A moment bootstrap for the spinless t–V model on a chain with triangles, hexagons and four sites per cell at n = 1/2

Spinless fermions move on an infinite one-dimensional lattice with sites A, B, C and D in each cell. Each cell's bonds, with the far end's cell offset in brackets, are of four types:
  α: A–B, A–C
  β: B–D, C–D(1)
  γ: B–C(1)
  δ: C–B(1)
Coordination numbers are 2 for A and D, and 4 for B and C.

  H = Σ_bonds [−t T_ij + V q_i q_j],

with T_ij = c†_i c_j + h.c. and q_i = n_i − ½. Here t = 1 and V = 4. There are n = 1/2 fermions per site, or 2 per cell, and e is the ground-state energy per site. Which families of operators raise the lower bound on e most?

Bounds on e are rounded outwards (lower ones down, upper ones up), and a tiny safety margin can shift even round values. Gaps and percentages come from the rounded bounds.

For any operators O_a, the matrix ⟨O_a† O_b⟩ is positive semidefinite. The expectation values (moments) of a ground state averaged over the symmetries of H obey this. So the least energy of all symmetric moments that do, and that have the given density, is a lower bound, which a sum of squares certifies. Sites are named by position, so B1 is site B of cell 1. The equations of motion
  [c(A0), H] = −[c(B0) + c(C0)] + 4 [q(B0) + q(C0)] c(A0),
  [c(B1), H] = −[c(C0) + c(A1) + c(D1) + c(C2)] + 4 [q(C0) + q(A1) + q(D1) + q(C2)] c(B1),
  [c(D1), H] = −[c(C0) + c(B1)] + 4 [q(C0) + q(B1)] c(D1)
suggest which O to try.

Positive density matrices on single bonds, kept throughout, give e ≥ −3.0001. At that optimum the amplitudes g = ⟨c†_i c_j⟩ around site B have Σg² = 4 × 0.500² ≈ 1.000, above Pauli's limit ⟨n⟩(1 − ⟨n⟩) = 0.500 × 0.500 ≈ 0.250. Operators are taken from windows: those of radius 0 to 3, counted in bonds, around the site A0 hold 1, 3, 9 and 17 sites. Taking as O every c_i and c†_i in the largest window gives −2.2403. With windows of radius 0, 1, 2 and 3 this bound is −3.0001, −2.8536, −2.2573 and −2.2403.

Upper bounds come from trial states. Uncorrelated sites, filled at random, have energy 0. A Hartree–Fock state in a quadrupled cell (densities that differ by up to 0.87 on equivalent sites) gives e ≤ −1.2238. Matrix-product states of bond dimension 16, 40 and 100 give e ≤ −1.2740, −1.2754 and −1.2755. A gap is the distance from a lower bound to −1.2755, relative to the energy 1.2755 gained over the uncorrelated sites.

Each round now tries every remaining family and keeps the best. One-site operators fill the window of radius 3, and the others that of radius 2, which has 10 bonds. Here a pair i, j is a bond; a triple i, j, k is any three connected sites; l is two bonds from i. Adjoints are included. The 5-site ρ is the density matrix of the sites B0 A1 C1 B2 D2. A ground state also has ⟨[H, O]⟩ = 0, which is tried for number-conserving O of low degree whose equation needs no new moments. Each entry is the rise of the rounded lower bound, in percent of the distance 0.9648 from −2.2403 to the upper bound, and 0 stands for anything under 0.05.
family | new moments at first | round 1 | round 2 | round 3 | round 4
{n_i, c†_i c_j} | 122 | 81.1 | 2.4 | 2.1 | 0.2
c_i c_j | 23 | 27.6 | 0 | 0 | 0
q_i c_j | 167 | 84.8 | kept | kept | kept
q_i q_j | 21 | 51.8 | 3.3 | 0 | 0
c†_i c_j c_k | 464 | 0 | 3.7 | 2.2 | 1.2
c_i c_l | 48 | 0 | 0 | 0 | 0
q_i c_l | 258 | 1.8 | 4.4 | 3.6 | kept
5-site ρ | 120 | 84.2 | 4.7 | kept | kept
⟨[H, O]⟩ = 0 | 0 | no equations | 0.1 | 0.4 | 0.1
Once q_i c_j is in, the gain from c†_i c_j c_k grows from 0% to 3.7%. Once q_i c_j is in, the gain from q_i c_l grows from 1.8% to 4.4%. Most of what 5-site ρ offered in round 1 is also supplied by q_i c_j. Most of what {n_i, c†_i c_j} offered in round 1 is also supplied by q_i c_j.

In the ladder each row adds to those above it. The last columns are some uncertified means at one optimum. Sums and limits use their unrounded values.
added | moments | largest matrix | seconds for this solve alone | lower bound | gap | T_ij on α | T_ij on β | q_i q_j on β | T_ij on δ | q_i q_j on δ | Σg² | Pauli's limit
bonds only | 11 | 2 | <0.1 | −3.0001 | 135% | 1.000 | 1.000 | −0.250 | 1.000 | −0.250 | 1.000 | 0.250
c_i | 43 | 17 | <0.1 | −2.2403 | 76% | 0.602 | 0.530 | −0.250 | 0.308 | −0.250 | 0.222 | 0.250
q_i c_j | 210 | 37 | <0.1 | −1.4222 | 12% | 0.478 | 0.373 | −0.122 | 0.174 | −0.050 | 0.130 | 0.250
5-site ρ | 290 | 37 | 0.1 | −1.3772 | 8.0% | 0.510 | 0.439 | −0.149 | 0.175 | 0.050 | 0.149 | 0.250
q_i c_l | 600 | 63 | 0.3 | −1.3420 | 5.2% | 0.515 | 0.409 | −0.090 | 0.219 | −0.064 | 0.150 | 0.250
c†_i c_j c_k | 1330 | 102 | 2 | −1.3300 | 4.3% | 0.503 | 0.408 | −0.089 | 0.221 | −0.064 | 0.148 | 0.250
all the others at once | 1459 | 102 | 2 | −1.3287 | 4.2% | 0.497 | 0.417 | −0.090 | 0.223 | −0.063 | 0.147 | 0.250

From the bound −1.3300 after round 4, leaving out q_i c_j costs 0.0429; 5-site ρ costs 0.0282; q_i c_l costs 0.0264; c_i costs 0.0169; c†_i c_j c_k costs 0.0120.

The gap 0.0532 of the best bound splits among the terms of H by the difference of their uncertified means:
term | coefficient per site | mean in the bound | in the best trial state | part of the gap
T_ij on α bonds | −0.5 | 0.4969 | 0.5120 | −0.008
q_i q_j on α bonds | 2 | −0.1738 | −0.1623 | 0.023
T_ij on β bonds | −0.5 | 0.4166 | 0.4484 | −0.016
q_i q_j on β bonds | 2 | −0.0903 | −0.0913 | −0.002
T_ij on γ bonds | −0.25 | 0.3405 | 0.2883 | 0.013
q_i q_j on γ bonds | 1 | −0.1400 | −0.1114 | 0.029
T_ij on δ bonds | −0.25 | 0.2232 | 0.2203 | 0.001
q_i q_j on δ bonds | 1 | −0.0630 | −0.0498 | 0.013

Result: −1.3287 ≤ e ≤ −1.2755, a gap of 4.2%. The best mean-field energy found, −1.2238, is too high by 0.0517 to 0.1049.